Sharing out the kinetic energy in H₈⁷⁺ as a piece of the diamond lattice

Nuclei 1–8, each of charge 1, are fixed at (0,2,3), (1,1,2), (1,3,0), (2,0,3), (2,2,1), (2,4,3), (3,3,2) and (4,2,3), in units of 0.8/√3. An electron in ℝ³, at distances r₁, …, r₈ from them, has H = −½Δ − 1/r₁ − … − 1/r₈ in atomic units. How well do fragments of fewer than 8 nuclei bound its ground energy E from below?

Bounds are rounded outwards (lower ones down, upper ones up). Gaps, and the percentages of them closed, come from the printed bounds.

The point group Cs makes the sites within {1,6}, {2,7} and {4,8} equivalent. The distances are
site | to 1 | to 2 | to 3 | to 4 | to 5 | to 6 | to 7 | to 8
1 | 0 | 0.8 | 1.53 | 1.31 | 1.31 | 1.31 | 1.53 | 1.85
2 | 0.8 | 0 | 1.31 | 0.8 | 0.8 | 1.53 | 1.31 | 1.53
3 | 1.53 | 1.31 | 0 | 2.01 | 0.8 | 1.53 | 1.31 | 2.01
4 | 1.31 | 0.8 | 2.01 | 0 | 1.31 | 1.85 | 1.53 | 1.31
5 | 1.31 | 0.8 | 0.8 | 1.31 | 0 | 1.31 | 0.8 | 1.31

If H is an average of Hamiltonians with charges on fewer sites, E is at least the average of their ground energies, since H's ground state is a trial state for each of these fragments. If each fragment's weight is shared among its images under Cs, it's enough to match the total charges 2 on {1,6}, 2 on {2,7}, 1 on {3}, 2 on {4,8} and 1 on {5}. Single atoms do best with charge 8 each and the weights 1/4, 1/4, 1/8, 1/4 and 1/8, which gives E ≥ −32. For more sites, a search with linear programs picks weights, and charges in steps of 0.5. Beyond pairs it skips some sets of sites, favouring the most spread out. Pairs are certified in spheroidal coordinates, larger fragments by Birman–Schwinger.

With nearest-neighbour pairs:
−½Δ − 5/r₁ − 2.5/r₂ (sites 0.8 apart) ≥ −15.71, weight 2/5
−½Δ − 2.5/r₂ − 5/r₄ (sites 0.8 apart) ≥ −15.71, weight 2/5
−½Δ − 5/r₃ − 5/r₅ (sites 0.8 apart) ≥ −19.91, weight 1/5
The charges add up: (2/5)(5) = 2 on {1,6}; (2/5)(2.5) + (2/5)(2.5) = 2 on {2,7}; (1/5)(5) = 1 on {3}; (2/5)(5) = 2 on {4,8}; (1/5)(5) = 1 on {5}. So E ≥ −(2/5)(15.71) − (2/5)(15.71) − (1/5)(19.91) ≥ −16.55.

With all pairs:
−½Δ − 4/r₁ − 4/r₇ (sites 1.53 apart) ≥ −10.79, weight 1/2
−½Δ − 4/r₃ − 4/r₄ (sites 2.01 apart) ≥ −10.03, weight 1/4
−½Δ − 4/r₄ − 4/r₅ (sites 1.31 apart) ≥ −11.40, weight 1/4
The charges add up: (1/2)(4) = 2 on {1,6}; (1/2)(4) = 2 on {2,7}; (1/4)(4) = 1 on {3}; (1/4)(4) + (1/4)(4) = 2 on {4,8}; (1/4)(4) = 1 on {5}. So E ≥ −(1/2)(10.79) − (1/4)(10.03) − (1/4)(11.40) ≥ −10.76.

With triples:
−½Δ − 2.5/r₁ − 2.5/r₃ − 2.5/r₈ (sites 1.53, 1.85, 2.01 apart) ≥ −6.51, weight 8/75
−½Δ − 2.5/r₁ − 2.5/r₄ − 2.5/r₇ (sites 1.31, 1.53, 1.53 apart) ≥ −7.35, weight 16/75
−½Δ − 3/r₁ − 2.5/r₅ − 3/r₈ (sites 1.31, 1.85, 1.31 apart) ≥ −8.62, weight 2/5
−½Δ − 2.5/r₂ − 2.5/r₃ − 2.5/r₇ (sites 1.31, 1.31, 1.31 apart) ≥ −7.84, weight 16/75
−½Δ − 3/r₂ − 3/r₃ − 3/r₇ ≥ −10.02, weight 1/15
The charges add up: (8/75)(2.5) + (16/75)(2.5) + (2/5)(3) = 2 on {1,6}; (16/75)(2.5) + (16/75)(5) + (1/15)(6) = 2 on {2,7}; (8/75)(2.5) + (16/75)(2.5) + (1/15)(3) = 1 on {3}; (8/75)(2.5) + (16/75)(2.5) + (2/5)(3) = 2 on {4,8}; (2/5)(2.5) = 1 on {5}. So E ≥ −(8/75)(6.51) − (16/75)(7.35) − (2/5)(8.62) − (16/75)(7.84) − (1/15)(10.02) ≥ −8.06.

With quadruples:
−½Δ − 2/r₁ − 2/r₃ − 2.5/r₄ − 2.5/r₇ (sites 1.53, 1.31, 1.53, 2.01, 1.31, 1.53 apart) ≥ −8.17, weight 1/8
−½Δ − 1.5/r₁ − 2/r₄ − 2/r₅ − 2/r₆ (sites 1.31, 1.31, 1.31, 1.31, 1.85, 1.31 apart) ≥ −6.85, weight 1/2
−½Δ − 2/r₂ − 2/r₃ − 1.5/r₄ − 2.5/r₇ (sites 1.31, 0.8, 1.31, 2.01, 1.31, 1.53 apart) ≥ −7.84, weight 1/8
−½Δ − 2/r₂ − 2/r₃ − 2/r₄ − 2.5/r₇ ≥ −8.39, weight 1/4
The charges add up: (1/8)(2) + (1/2)(3.5) = 2 on {1,6}; (1/8)(2.5) + (1/8)(4.5) + (1/4)(4.5) = 2 on {2,7}; (1/8)(2) + (1/8)(2) + (1/4)(2) = 1 on {3}; (1/8)(2.5) + (1/2)(2) + (1/8)(1.5) + (1/4)(2) = 2 on {4,8}; (1/2)(2) = 1 on {5}. So E ≥ −(1/8)(8.17) − (1/2)(6.85) − (1/8)(7.84) − (1/4)(8.39) ≥ −7.53.

All 8 nuclei together, with 9 Sturmian shells each, give −7.1020 ≤ E ≤ −7.0940 in 1.4 s. Gaps are measured from −7.0940.
fragments | site sets tried | lower | gap/(−E) | previous gap closed | added time
atoms | 5 | −32 | 351% | – | –
nearest-neighbour pairs | 4 | −16.55 | 133% | 62% | 0.3 s
all pairs | 16 | −10.76 | 52% | 61% | 0.5 s
triples | 16 | −8.06 | 14% | 74% | 27 s
quadruples | 12 | −7.53 | 6.1% | 55% | 22 s

By weight, the chosen pairs are 1.60 apart, against 1.32 over all 28 pairs. Searching again without one pair and its equivalents takes −10.76 to −10.95 for {3,4}, −10.77 for {1,7} and −10.76 for {4,5}. The pair bound lets each fragment choose its own state, with these uncertified moments:
state | ⟨−½Δ⟩ | ⟨1/r⟩ at 1,6 | ⟨1/r⟩ at 2,7 | ⟨1/r⟩ at 3 | ⟨1/r⟩ at 4,8 | ⟨1/r⟩ at 5
{1,7}, charges 4, 4 | 7.38 | 2.27 | 2.27 | – | – | –
{3,4}, charges 4, 4 | 7.79 | – | – | 2.23 | 2.23 | –
{4,5}, charges 4, 4 | 7.12 | – | – | – | 2.31 | 2.31
all 8 | 1.7 | 0.970 | 1.32 | 0.910 | 0.914 | 1.49
On average they pay 7.42 of kinetic energy for 18.2 of attraction, where the real state pays 1.7 for 8.8.

The nuclei repel by at least 23.16, so the −16.55 from nearest-neighbour pairs, unlike the atoms' bound, puts this geometry above −0.5, the energy of hydrogen and 7 distant bare nuclei.